The lowest energy per electron in the attractive Hubbard model on a chain with four-rings, 7-rings and five sites per cell

Spin-½ electrons move on an infinite one-dimensional lattice with sites A, B, C, D and E in each cell. Each cell's bonds, with the far end's cell offset in brackets, are of four types:
  α: A–E, D–E, A–E(1), D–E(1)
  β: B–C
  γ: C–E
  δ: B–B(1)
Coordination numbers are 2 for A, C and D, 3 for B, and 5 for E.

  H = −Σ_bonds t T_ij + Σ_sites U d_i,

with T_ij = Σ_σ (c†_iσ c_jσ + h.c.), n_i = n_i↑ + n_i↓ and d_i = n_i↑ n_i↓. Here t = 1 and U = −3. What is the least x = x_c for which H + xN ≥ 0 at every electron number N? Then −x_c is the infimum of the energy per electron.

Bounds are rounded outwards (lower ones down, upper ones up), and Lanczos's values of Δ up; a tiny safety margin can shift even round values. Percentages come from the printed bounds.

A lower bound on x_c. A pair of energy Δ shows that x_c ≥ −Δ/2. At wave number k the one-electron levels solve ε⁵ + (2 cos k)ε⁴ − (6 + 4 cos k)ε³ − (4 + 10 cos k + 4 cos 2k)ε² + (4 + 4 cos k)ε = 0. Apply 2 c†_A↑ c†_A↓ + c†_C↑ c†_C↓ + 2 c†_D↑ c†_D↓ + 4 c†_E↑ c†_E↓, summed over the cells R with phase exp(ikR) at k = 0, to the empty lattice. Lanczos's recursion from this state has the diagonal elements −3, 0, −6/227, ≈−0.22925, ≈0.012787 and squared couplings 13.6, 227/17, ≈6.6996, ≈11.876. Numbers marked ≈ are rounded from exact fractions, which the later steps use. Two vectors give Δ = −1.5 − √(2.25 + 13.6) ≤ −5.4812, and further ones −6.2806, −6.4460 and −6.5257.
A larger basis has every configuration, up to translation, that H reaches in a few steps from a pair within one site. With 149 of them, the lowest Δ is about −6.561 at k = 0, −6.521 at π/6, −6.404 at π/3, −6.216 at π/2, −5.975 at 2π/3, −5.719 at 5π/6 and −5.580 at π. At k = 0 the proved bounds are:
steps | configurations | x_c is at least
1 | 19 | 2.7496
2 | 47 | 3.1440
3 | 79 | 3.2372
4 | 117 | 3.2684
6 | 191 | 3.2860
9 | 315 | 3.2887
12 | 465 | 3.2889
One electron at k = 0 has energy at most −3.0718, so x_c ≥ 3.0718, which is no better.

An upper bound. Spread the terms of one cell of H + xN over equivalent places in a cluster operator h, or in several (I, II, …). The whole is then a positive sum of symmetric copies of these, so if the empty state is lowest in each, it is an exact ground state. The table has the least x for which this was proved, with each type of term's total shared equally and with the shares optimized. In equal sharing, each of several clusters counts once for every symmetric copy that it has per cell. The equivalent sites are A ~ D. Sites are named by position, so B1 is site B of cell 1.
row | sites | bonds | equal weights | optimized | excess over 3.2889 | seconds
(a) | B0 C0; C0 E0; A0 E0; B0 B1 | 1β; 1γ; 1α; 1δ | 4.001 | 3.885 | 18% | 0.1
(b) | B0 C0 E0; A0 D0 E0; B0 C0 B1 | 1β 1γ; 2α; 1β 1δ | 4.171 | 3.736 | 14% | 0.2
(c) | B0 C0 E0; A0 E0 E1; B0 C0 B1 | 1β 1γ; 2α; 1β 1δ | 4.837 | 3.642 | 11% | 0.2
(d) | A0 B0 C0 E0; B0 C0 E0 B1 | 1α 1β 1γ; 1β 1γ 1δ | 4.948 | 3.805 | 16% | 0.2
(e) | B0 C0 E0 B1; A0 D0 E0 E1 | 1β 1γ 1δ; 4α | 4.476 | 3.568 | 8.5% | 0.1
(f) | A0 B0 C0 E0 B1 | 1α 1β 1γ 1δ | 3.807 | 3.802 | 16% | <0.1
(g) | A0 B0 C0 D0 E0 B1 | 2α 1β 1γ 1δ | 3.683 | 3.675 | 12% | 0.1
(h) | A0 B0 B1 C1 E1 B2 | 1α 1β 1γ 2δ | 3.814 | 3.802 | 16% | 0.2
(i) | A0 B0 C0 D0 E0 B1 E1 | 4α 1β 1γ 1δ | 3.583 | 3.517 | 6.9% | 0.6
(j) | A0 B0 E0 B1 C1 E1 B2 | 2α 1β 1γ 2δ | 3.686 | 3.574 | 8.7% | 0.7
(k) | A0 B0 C0 D0 E0 B1 C1 E1 | 4α 2β 2γ 1δ | 3.507 | 3.507 | 6.6% | 3

Row (a), with sites numbered from 1 as listed, has bonds β 12 in I, γ 12 in II, α 12 in III and δ 12 in IV. At x = 3.89, take
  h on I = −T_12 − 1.184 d_1 + 0.947 d_2 + 1.381 n_1 + 0.728 n_2.
  h on II = −T_12 − 3.947 d_1 + 0.127 d_2 + 3.162 n_1 + 0.318 n_2.
  h on III = −4 T_12 − 6 d_1 − 3.127 d_2 + 7.78 n_1 + 3.572 n_2.
  h on IV = −T_12 − 1.816(d_1 + d_2)/2 + 2.509(n_1 + n_2)/2.
With 1, 2, … electrons the lowest levels are all positive: about 0.003, 0.004, 1.80, 3.98 on I; 0.002, 0.004, 2.14, 3.14 on II; 1.16, 0.01, 8.41, 13.58 on III; 0.25, 0.004, 1.86, 3.20 on IV. So x_c ≤ 3.89. The table's 3.885 has a separate certificate, not shown, with less rounded coefficients.

Row (b) has bonds β 12, γ 23 in I, α 13 23 in II and β 12, δ 13 in III. At x = 3.74, take
  h on I = −0.785 T_12 − T_23 − 1.501 d_1 − 3.239 d_2 + 0.101 d_3 + 1.149 n_1 + 3.656 n_2 + 0.322 n_3.
  h on II = −4(T_13 + T_23)/2 − 6(d_1 + d_2)/2 − 3.101 d_3 + 7.48(n_1 + n_2)/2 + 3.418 n_3.
  h on III = −0.215 T_12 − T_13 − 0.916 d_1 − 0.583 d_3 + 0.239 d_2 + 1.46 n_1 + 1.131 n_3 + 0.084 n_2.
The levels are all positive: about 0.001, 0.002, 0.47, 0.66, 4.02, 5.62 on I; 0.75, 0.007, 3.08, 4.58, 9.33, 12.70 on II; 0.003, 0.005, 0.20, 0.55, 2.53, 4.09 on III. So x_c ≤ 3.74. The table's 3.736 has a separate certificate.

Row (c) has bonds β 12, γ 23 in I, α 12 13 in II and β 12, δ 13 in III. At x = 3.65, take
  h on I = −0.804 T_12 − T_23 − 1.243 d_1 − 3.247 d_2 + 0.156 d_3 + 1.018 n_1 + 3.58 n_2 + 0.342 n_3.
  h on II = −4(T_12 + T_13)/2 − 6 d_1 − 3.156(d_2 + d_3)/2 + 7.3 n_1 + 3.308(n_2 + n_3)/2.
  h on III = −0.196 T_12 − T_13 − 1.039 d_1 − 0.718 d_3 + 0.247 d_2 + 1.459 n_1 + 1.173 n_3 + 0.07 n_2.
The levels are all positive: about 0.002, 0.004, 0.43, 0.69, 3.95, 5.55 on I; 0.48, 0.01, 1.17, 1.37, 8.48, 12.06 on II; 0.006, 0.008, 0.16, 0.50, 2.44, 3.89 on III. So x_c ≤ 3.65. The table's 3.642 has a separate certificate.

Row (e) has bonds β 12, γ 23, δ 14 in I and α 13 14 23 24 in II. At x = 3.57, take
  h on I = −T_12 − T_23 − T_14 − 2.292 d_1 − 0.708 d_4 − 3 d_2 + 0.134 d_3 + 2.496 n_1 + 1.074 n_4 + 3.57 n_2 + 0.343 n_3.
  h on II = −4(T_13 + T_14 + T_23 + T_24)/4 − 6(d_1 + d_2)/2 − 3.134(d_3 + d_4)/2 + 7.14(n_1 + n_2)/2 + 3.227(n_3 + n_4)/2.
The levels are all positive: about 0.002, 0.003, 0.32, 0.51, 2.42, 3.69, 7.07, 9.10 on I; 0.37, 0.003, 1.15, 1.40, 4.47, 5.88, 9.27, 11.60 on II. So x_c ≤ 3.57. The table's 3.568 has a separate certificate.

Result: 3.2889 ≤ x_c ≤ 3.507. So no larger complex can lie more than 0.2181 per electron below the best of the trial states. The upper bound comes from row (k), by a separate certificate that is not shown.